Building Bazley's bound for ¹A′, ³A′ and ³A″ in LiH₂³⁺ (isosceles triangle with apex angle 75°, R = 1.25 bohr)

Two electrons move in the continuum around fixed nuclei: Li and H(2) are each a distance R from H(1), at an angle of 75°, where R = 1.25. In atomic units Ĥ = h₁ + h₂ + 1/r₁₂, with h = −∇²/2 − 3/r_Li − 1/r_H(1) − 1/r_H(2). Energies omit the nuclear repulsion, 1/1.25 + 3/1.25 + 3/1.522 ≈ 5.171. The point group is Cs, with Li at (0.50, 0, 0), H(1) at (−0.60, −0.61, 0) and H(2) at (−0.90, 0.61, 0). In each of the sectors ¹A′ (totally symmetric), ³A′ and ³A″ (transforming like z), the levels are E₀ ≤ E₁ ≤ …, with each multiplet counted once. Which configurations carry the lower bound on E₀?

Bounds are rounded outwards (lower ones down, upper ones up). Gaps and percentages come from the printed numbers.

The states of h below −0.59 are counted by the eigenvalues above 1 of its Birman–Schwinger kernel. Expanding that in 1950 Sturmians, with a bound on the rest, shows that eigenvalue number 31 is at most 0.954, so there are only 30: 20×a′ + 10×a″. Gaussian orbitals |i⟩ approximate those, and 6×a′ + 3×a″ more, marked °, allow for correlation. Bounds on their residuals prove h ≥ Σ eᵢ|i⟩⟨i| − 0.59(1 − P), where P projects on all 39. These are the main ones used below, with their radius about the centre of charge, their mean inverse distance from each kind of centre (which shows where they sit) and their e:

orbital | √⟨r²⟩ | ⟨1/r_Li⟩ | ⟨1/r_H(1)⟩ | ⟨1/r_H(2)⟩ | e
1a′ | 0.731 | 2.97 | 0.84 | 0.68 | −5.993
2a′ | 1.21 | 0.97 | 1.28 | 1.15 | −3.186
3a′ | 1.42 | 0.84 | 0.91 | 0.86 | −2.530
1a″ | 1.49 | 0.86 | 0.69 | 0.62 | −2.307
4a′ | 2.0 | 0.84 | 0.51 | 0.45 | −2.001
5a′ | 2.0 | 0.65 | 0.61 | 0.77 | −1.560
6a′ | 2.2 | 0.60 | 0.66 | 0.57 | −1.475
2a″ | 2.3 | 0.54 | 0.52 | 0.53 | −1.369
7a′ | 2.7 | 0.48 | 0.51 | 0.49 | −1.351
4a″ | 3.3 | 0.43 | 0.38 | 0.35 | −1.137
10a′ | 3.9 | 0.42 | 0.30 | 0.28 | −1.016
10a″ | 5.7 | 0.26 | 0.23 | 0.22 | −0.673
20a′ | 6.4 | 0.25 | 0.20 | 0.19 | −0.615
13a″° | 2.5 | 1.30 | 0.64 | 0.55 | −0.050
25a′° | 2.3 | 1.30 | 0.93 | 0.73 | −0.041
26a′° | 2.4 | 2.61 | 0.61 | 0.52 | 0.192

Without repulsion a configuration has its bare energy, the sum of its e. A state with an electron outside P is only known to lie above −5.993 − 0.59 = −6.583, a ceiling on every bound from these orbitals. Bazley's projection restores part of the repulsion: by Cauchy–Schwarz, 1/r₁₂ is at least the operator that is (Q r₁₂ Q)⁻¹ on a set Q of configurations and 0 elsewhere, so that replacement lowers every level. A bound is set either by an eigenvalue of the matrix inside Q or by something left outside. Q starts from the lowest configuration. Each later step adds the lowest one outside if that holds the bound down, and otherwise the one that gains most at that step. The first few give a certificate: with their bare energies D on a diagonal and a rounded matrix M ≥ Q r₁₂ Q, completing squares in D + M⁻¹ − x leaves as many negative ones as there are eigenvalues below x. That is done with the exact M⁻¹ and shown rounded, without terms under 0.0005, and rounding M and x can leave it a little below the table's row for the same configurations. The conclusions use each table's last row, and not these short certificates.

¹A′ has 26·27/2 (a′⊗a′) + 13·14/2 (a″⊗a″) = 442 configurations. From above, 256 correlated Gaussians give −10.2833, which leaves 1.7027 to recover from bare (1a′)².

added to Q | its bare energy | bound set by | E₀ ≥ | recovered
(1a′)² | −5.993 − 5.993 = −11.986 | Q's matrix | −10.634 | 79.4%
1a′ 4a′ | −5.993 − 2.001 = −7.994 | Q's matrix | −10.605 | 81.1%
1a′ 26a′° | −5.993 + 0.192 = −5.801 | Q's matrix | −10.580 | 82.6%
1a′ 2a′ | −5.993 − 3.186 = −9.179 | Q's matrix | −10.554 | 84.1%
1a′ 10a′ | −5.993 − 1.016 = −7.009 | Q's matrix | −10.541 | 84.9%
1a′ 20a′ | −5.993 − 0.615 = −6.608 | Q's matrix | −10.524 | 85.9%
1a′ 7a′ | −5.993 − 1.351 = −7.344 | Q's matrix | −10.519 | 86.2%
all 442 |  | Q's matrix | −10.420 | 92.0%

For the first three, with x = −10.584:

rows of M | rows of M⁻¹, to four decimals | diagonal of D + M⁻¹ − x
0.741  −0.178  −0.129 | 1.4152  0.1682  0.1454 | 0.0132
−0.178  1.730  −0.269 | 0.1682  0.6139  0.1192 | 3.2039
−0.129  −0.269  1.567 | 0.1454  0.1192  0.6706 | 5.4536

The quadratic form is about 5.454(v₃ + 0.027v₁ + 0.022v₂)² + 3.201(v₂ + 0.052v₁)² + 0.0009v₁². Outside Q nothing is below 1a′ 2a′ at −9.179, so E₀ ≥ −10.584, against the table's −10.580.

³A′ has 26·25/2 (a′⊗a′) + 13·12/2 (a″⊗a″) = 403 configurations. From above, 256 correlated Gaussians give −8.4458, which leaves 0.7332 to recover from bare 1a′ 2a′.

added to Q | its bare energy | bound set by | E₀ ≥ | recovered
1a′ 2a′ | −5.993 − 3.186 = −9.179 | Q's matrix | −8.524 | 89.3%
1a′ 5a′ | −5.993 − 1.560 = −7.553 | 1a′ 3a′ | −8.523 | 89.5%
1a′ 3a′ | −5.993 − 2.530 = −8.523 | Q's matrix | −8.519 | 90.0%
2a′ 4a′ | −3.186 − 2.001 = −5.187 | Q's matrix | −8.513 | 90.8%
1a′ 6a′ | −5.993 − 1.475 = −7.468 | Q's matrix | −8.508 | 91.5%
1a′ 7a′ | −5.993 − 1.351 = −7.344 | Q's matrix | −8.504 | 92.1%
1a′ 25a′° | −5.993 − 0.041 = −6.034 | Q's matrix | −8.501 | 92.5%
all 403 |  | Q's matrix | −8.463 | 97.7%

For the first three, with x = −8.52:

rows of M | rows of M⁻¹, to four decimals | diagonal of D + M⁻¹ − x
1.527  −0.196  0.040 | 0.6631  0.0613  −0.0114 | 0.0041
−0.196  2.092  −0.143 | 0.0613  0.4867  0.0431 | 1.4537
0.040  −0.143  1.557 | −0.0114  0.0431  0.6465 | 0.6435

The quadratic form is about 1.454(v₂ + 0.042v₁ + 0.030v₃)² + 0.642(v₃ − 0.021v₁)² + 0.0012v₁². Outside Q nothing is below 1a′ 4a′ at −7.994, so E₀ ≥ −8.52, against the table's −8.519.

³A″ has 26·13 (a′⊗a″) = 338 configurations. From above, 256 correlated Gaussians give −7.5777, which leaves 0.7223 to recover from bare 1a′ 1a″.

added to Q | its bare energy | bound set by | E₀ ≥ | recovered
1a′ 1a″ | −5.993 − 2.307 = −8.300 | Q's matrix | −7.656 | 89.2%
1a′ 4a″ | −5.993 − 1.137 = −7.130 | Q's matrix | −7.643 | 91.0%
1a′ 13a″° | −5.993 − 0.050 = −6.043 | Q's matrix | −7.636 | 91.9%
1a′ 10a″ | −5.993 − 0.673 = −6.666 | Q's matrix | −7.629 | 92.9%
1a″ 4a′ | −2.307 − 2.001 = −4.308 | Q's matrix | −7.624 | 93.6%
1a′ 2a″ | −5.993 − 1.369 = −7.362 | Q's matrix | −7.621 | 94.0%
2a′ 2a″ | −3.186 − 1.369 = −4.555 | Q's matrix | −7.620 | 94.1%
all 338 |  | Q's matrix | −7.595 | 97.6%

For the first three, with x = −7.637:

rows of M | rows of M⁻¹, to four decimals | diagonal of D + M⁻¹ − x
1.552  −0.382  −0.169 | 0.6768  0.0956  0.0822 | 0.0138
−0.382  3.079  −0.437 | 0.0956  0.3492  0.0888 | 0.8562
−0.169  −0.437  1.901 | 0.0822  0.0888  0.5538 | 2.1478

The quadratic form is about 2.148(v₃ + 0.038v₁ + 0.041v₂)² + 0.853(v₂ + 0.108v₁)² + 0.0007v₁². Outside Q nothing is below 1a′ 2a″ at −7.362, so E₀ ≥ −7.637, against the table's −7.636.

Taking out of the full Q every configuration with an orbital of one symmetry lowers the bounds by:

orbitals | ¹A′ | ³A′ | ³A″
a′ | 1.566 (to bare (1a′)²) | 0.716 (to bare 1a′ 2a′) | 0.705 (to bare 1a′ 1a″)
a″ | 0.020 | 0.003 | 0.705 (to bare 1a′ 1a″)

The full bounds took 32 s. In the vector that attains each (uncertified), the slack comes from the projected repulsion and from replacing h by e. Those two parts reach from the unrounded bound up to that vector's own true energy, and so need not add up to the gap to the Gaussians' upper bound. That gap is also given relative to the ionization energy (the ion's ground energy, from a separate trial function, less this level's upper bound: −5.986 + 10.283 = 4.297 for ¹A′, −5.986 + 8.445 = 2.459 for ³A′, −5.986 + 7.577 = 1.591 for ³A″).

sector | leading weights | true − projected repulsion | ⟨h₁ + h₂⟩ − bare | gap
¹A′ | (1a′)² 0.976, 1a′ 2a′ 0.012, 1a′ 4a′ 0.0053 | 1.6073 − 1.4735 = 0.1338 | 0.0219 | 0.1367 (3.2%)
³A′ | 1a′ 2a′ 0.987, 1a′ 5a′ 0.0027, 1a′ 6a′ 0.0024 | 0.6994 − 0.6909 = 0.0085 | 0.0122 | 0.0172 (0.70%)
³A″ | 1a′ 1a″ 0.964, 1a′ 4a″ 0.019, 1a′ 2a″ 0.010 | 0.6682 − 0.6597 = 0.0085 | 0.0123 | 0.0173 (1.1%)